When does the finite-range well (1 − r²)² first bind in the s wave? Pointwise and averaged bounds

Take H = −∇² − g v(r) (ħ = 1, mass ½) in the continuum in three dimensions, with v(r) = (1 − r²)² for r < 1 and v = 0 beyond. Bound states with ℓ = 0 appear at g = g₁, g₂, …. Write the radial function at zero energy as f, and bound g₁ by iterating from f₀ = 1. Compare the start 1 − r²/3, and the case of ℓ = 1.

Bounds are rounded outwards (lower ones down, upper ones up), and Temple's parameter ρ is rounded down. Errors and gaps come from the printed numbers.

Let h = Gf be the bounded solution of −h″ − 2h′/r = v f on r ≤ 1 with h′(1) = −h(1), which joins on to the radial function 1/r outside. G has a positive kernel and eigenvalues 1/gⱼ, so g₁ lies between the extremes of f/Gf for any positive f (Collatz–Wielandt). Put fₙ₊₁ = Gfₙ.

v f₀ = 1 − 2r² + r⁴
f₁ = 1/6 − r²/6 + r⁴/10 − r⁶/42
f₀/f₁ has its minimum 1/(1/6) = 6 at r = 0, and has its maximum 1/(8/105) = 105/8 = 13.125 at r = 1. Indeed f₀ − 6f₁ = r²(35 − 21r² + 5r⁴)/35 ≥ 0.
v f₁ = 1/6 − r²/2 + 3r⁴/5 − 41r⁶/105 + 31r⁸/210 − r¹⁰/42
f₂ = 281/12600 − r²/36 + r⁴/40 − r⁶/70 + 41r⁸/7560 − 31r¹⁰/23100 + r¹²/6552
f₁/f₂ has its minimum (1/6)/(281/12600) = 2100/281 ≈ 7.4733 at r = 0, and has its maximum (8/105)/(256/27027) = 1287/160 = 8.04375 at r = 1.
v f₂ = 281/12600 − 38r²/525 + 18r⁴/175 − 29r⁶/315 + 223r⁸/3780 − 1376r¹⁰/51975 + 5581r¹²/675675 − 53r¹⁴/32175 + r¹⁶/6552
f₃ = 217891/75675600 − 281r²/75600 + 19r⁴/5250 − 3r⁶/1225 + 29r⁸/22680 − 223r¹⁰/415800 + 344r¹²/2027025 − 5581r¹⁴/141891750 + 53r¹⁶/8751600 − r¹⁸/2240784
f₂/f₃ has its minimum (281/12600)/(217891/75675600) = 1687686/217891 ≈ 7.7456 at r = 0, and has its maximum (256/27027)/(342528/282907625) = 282625/36126 ≈ 7.8233 at r = 1. Then f₄ is found in the same way, but not written out.

G is symmetric, so aᵢ₊ⱼ = ∫₀¹ r² v fᵢ fⱼ dr depends only on i + j, and each aₖ/aₖ₊₁ is a Rayleigh quotient above g₁.
a₀ = 1/3 − 2/5 + 1/7 = 8/105 ≈ 0.07619048
a₁ = 1/18 − 1/10 + 3/35 − 41/945 + 31/2310 − 1/546 = 256/27027 ≈ 0.009472009, a₀/a₁ = 1287/160 = 8.04375
a₂ = 342528/282907625 ≈ 0.001210741, a₁/a₂ = 282625/36126 ≈ 7.823313
a₃ ≈ 0.000155244102, a₂/a₃ = 26173287/3356000 ≈ 7.798953
a₄ ≈ 0.0000199137067, a₃/a₄ ≈ 7.795842

Temple's inequality needs a number ρ ≤ g₂. Here Tr G = ∫₀¹ r v dr = 1/6 ≈ 0.16667, so g₁ ≤ a₁/a₂ ≤ 7.824 gives g₂ ≥ 1/(1/6 − 1/7.824) ≥ 25.7. With ρ = 25.7, g₁ ≥ (ρaₖ₊₁ − aₖ)/(ρaₖ₊₂ − aₖ₊₁) if the numerator is positive, and k = 0 gives about 0.167240/0.0216440. The row for fₙ gives the extremes of fₙ₋₁/fₙ, and then Temple's lower and Rayleigh's upper bound from the unrounded moments up to a₂ₙ, each pair with its relative gap.

iterate | least ratio | greatest | gap/g₁ | Temple | Rayleigh | gap/g₁
f₁ | 6.00 | 13.13 | 91% | 7.726 | 7.824 | 1.3%
f₂ | 7.47 | 8.05 | 7.4% | 7.79448 | 7.79585 | 0.018%
f₃ | 7.745 | 7.824 | 1.0% | 7.795347 | 7.7953715 | 0.00031%
f₄ | 7.7882 | 7.7990 | 0.14% | 7.79536237 | 7.79536283 | 5.9×10⁻⁶%

A validated node count gives 7.795362657 < g₁ < 7.795362659, and g₂ ≈ 57.32. Measured from the middle of that interval, the last step divided the least ratio's error by 7.0 and Rayleigh's by 51. Knowing g₂ ≥ 57.3 would raise Temple's bound at f₂ to 7.795351, and cut its error from 0.011% to 0.00015%.

Starting instead from f₀ = 1 − r²/3:
v f₀ = 1 − 7r²/3 + 5r⁴/3 − r⁶/3
f₁ = 11/72 − r²/6 + 7r⁴/60 − 5r⁶/126 + r⁸/216
f₀/f₁ has its minimum 1/(11/72) = 72/11 ≈ 6.5455 at r = 0, and has its maximum (2/3)/(64/945) = 315/32 = 9.84375 at r = 1.
v f₁ = 11/72 − 17r²/36 + 217r⁴/360 − 277r⁶/630 + 1517r⁸/7560 − 37r¹⁰/756 + r¹²/216
f₂ = 653/32400 − 11r²/432 + 17r⁴/720 − 31r⁶/2160 + 277r⁸/45360 − 1517r¹⁰/831600 + 37r¹²/117936 − r¹⁴/45360
f₁/f₂ has its minimum (11/72)/(653/32400) = 4950/653 ≈ 7.5804 at r = 0, and has its maximum (64/945)/(128/15015) = 143/18 ≈ 7.9444 at r = 1.
a₀ = 1/3 − 8/15 + 22/63 − 8/81 + 1/99 = 1888/31185 ≈ 0.06054193
a₁ = 31744/4135131 ≈ 0.007676661, a₀/a₁ = 39117/4960 ≈ 7.886492
a₂ ≈ 0.0009833676, a₁/a₂ ≈ 7.806502
So a₁/a₂ gives g₁ ≤ 7.807, an error of 0.15% instead of 0.37%, and f₁/f₂ lies between 7.58 and 7.95, a gap of 4.7% instead of 7.4%.

For ℓ = 1, the radial function is r f, −h″ − 4h′/r = v f with h′(1) = −3h(1), and aᵢ₊ⱼ = ∫₀¹ r⁴ v fᵢ fⱼ dr. From f₀ = 1:
v f₀ = 1 − 2r² + r⁴
f₁ = 1/18 − r²/10 + r⁴/14 − r⁶/54
f₀/f₁ has its minimum 1/(1/18) = 18 at r = 0, and has its maximum 1/(8/945) = 945/8 = 118.125 at r = 1. Indeed f₀ − 18f₁ = r²(189 − 135r² + 35r⁴)/105 ≥ 0.
v f₁ = 1/18 − 19r²/90 + 103r⁴/315 − 247r⁶/945 + 41r⁸/378 − r¹⁰/54
f₂ = 139/68040 − r²/180 + 19r⁴/2520 − 103r⁶/17010 + 247r⁸/83160 − 41r¹⁰/49140 + r¹²/9720
f₁/f₂ has its minimum (1/18)/(139/68040) = 3780/139 ≈ 27.194 at r = 0, and has its maximum (8/945)/(256/1216215) = 1287/32 = 40.21875 at r = 1.
a₀ = 1/5 − 2/7 + 1/9 = 8/315 ≈ 0.02539683
a₁ = 1/90 − 19/630 + 103/2835 − 247/10395 + 41/4914 − 1/810 = 256/405405 ≈ 0.0006314673, a₀/a₁ = 1287/32 = 40.21875
a₂ ≈ 0.000017944690, a₁/a₂ = 305235/8674 ≈ 35.18965
a₃ ≈ 5.2610362×10⁻⁷, a₂/a₃ = 282794085/8290976 ≈ 34.10866
a₄ ≈ 1.5557743×10⁻⁸, a₃/a₄ ≈ 33.81619
Tr G² = 17/17010 ≈ 0.00099941 and g₁ ≤ a₁/a₂ ≤ 35.19 allow ρ = 72.1. Temple's quotient at f₂ is about 0.0000199874/(5.95610×10⁻⁷), so the moments give 33.55 ≤ g₁ ≤ 33.82, while f₁/f₂ lies between 27.1 and 40.3. These gaps are 0.80% and 39% of the node count's g₁ ≈ 33.69.